Frustrating spins 5/2 on a centred triangle

All 4 sites have spin s = 5/2. H = Σ J Sᵢ·Sⱼ over 6 bonds:
J = 4 on 1–2
J = 1 on 2–3, 2–4
J = x on 1–3, 1–4, 3–4
As x rises from 0, bound the first point x* at which the ground state's total spin changes.

Bounds are rounded outwards (lower ones down, upper ones up), and the intercepts and slopes of the states' lines are rounded up. Percentages come from the printed bounds.

Write H = A + xB. For x ≤ 0, Lieb–Mattis applies to the sublattices {1,3,4} and {2}, of spins 3×5/2 = 15/2 and 5/2, so S = 5. Let E be the lowest energy with S = 5, and F that of the other 10 sectors. Certified diagonalization (<0.1 s) gives, at x = 0:
S | multiplets | energy ≥ | slope ⟨B⟩ ≤
1 | 15 | −36.281 | −5.775
2 | 21 | −38.061 | −1.465
3 | 24 | −40.048 | 3.919
4 | 24 | −42.148 | 10.342
5 | 21 | −44.321 | 17.789
6 | 15 | −34.018 | 16.879
7 | 10 | −21.137 | 16.411
8 | 6 | −5.158 | 16.640
The 3 sectors left out have energy ≥ −35.001.

Split B into solvable pieces, with S(…) summing spins:
  0.5 S(1,3,4)² ≥ 0.5×(1/2)×(3/2) = 0.375
Subtract the squares' s(s+1) terms, 1.5×8.75 = 13.125. So B ≥ 0.375 − 13.125 = −12.75. By Weyl, F ≥ −42.148 − 12.75x while E's state at x = 0 gives E ≤ −44.32 + 17.789x, so x* ≥ 2.172/30.539 ≥ 0.0711.

E and F are concave, so they lie above their chords and below their states' lines ⟨A⟩ + x⟨B⟩. The spin holds while one of E's lines is under F's chords, and has changed once one of F's lines is under E's chords. A coarse scan first finds the spin changed at x = 0.5, so start there.
x = 0.5: E ≥ −35.639 with line −43.994 + 16.711x, and F ≥ −39.376 (S = 0) with line −34.999 − 8.749x.
  −44.32 + 17.789x minus F's chord is −2.172 at 0 and 3.9505 at 0.5, so x* ≥ 0.5×2.172/6.1225 ≥ 0.17.
  S = 4's line from x = 0, −42.147 + 10.342x, minus E's chord is 2.174 at 0 and −1.337 at 0.5, so x* ≤ 0.5×2.174/3.511 ≤ 0.31.
x = 0.25: E ≥ −39.916 with line −44.27 + 17.419x, and F ≥ −39.602 (S = 4) with line −42.1 + 9.996x.
  [0, 0.25] is safe: at worst, at 0.25, −39.915 < −39.602.
  −44.27 + 17.419x minus F's chord is −0.31325 at 0.25 and 3.8155 at 0.5, so x* ≥ 0.25 + 0.25×0.31325/4.12875 ≥ 0.268.
  −42.1 + 9.996x minus E's chord is 0.315 at 0.25 and −1.463 at 0.5, so x* ≤ 0.25 + 0.25×0.315/1.778 ≤ 0.295.
x = 0.3: E ≥ −39.0473 with line −44.2415 + 17.3142x, and F ≥ −39.1042 (S = 4) with line −42.0736 + 9.8985x.
  −44.2415 + 17.3142x minus F's chord is −0.31095 at 0.25 and 0.05696 at 0.3, so x* ≥ 0.25 + 0.05×0.31095/0.36791 ≥ 0.2922.
  −42.0736 + 9.8985x minus E's chord is 0.317025 at 0.25 and −0.05675 at 0.3, so x* ≤ 0.25 + 0.05×0.317025/0.373775 ≤ 0.2925.

So 0.2922 ≤ x* ≤ 0.2925. The width is 0.10% of the lower end, and Weyl's bound reached 24% of that end. To first order in x, S = 4 would cross at (−42.148 + 44.321)/(17.789 − 10.342) ≈ 0.292. Classical spins start to cant near 0.333. Further diagonalization finds a ground state with S = 4 at x = 0.293; S = 0 at x = 0.5, 1, 1.5 and 2; S = 1 at x = 3; S = 2 at x = 5 and 10.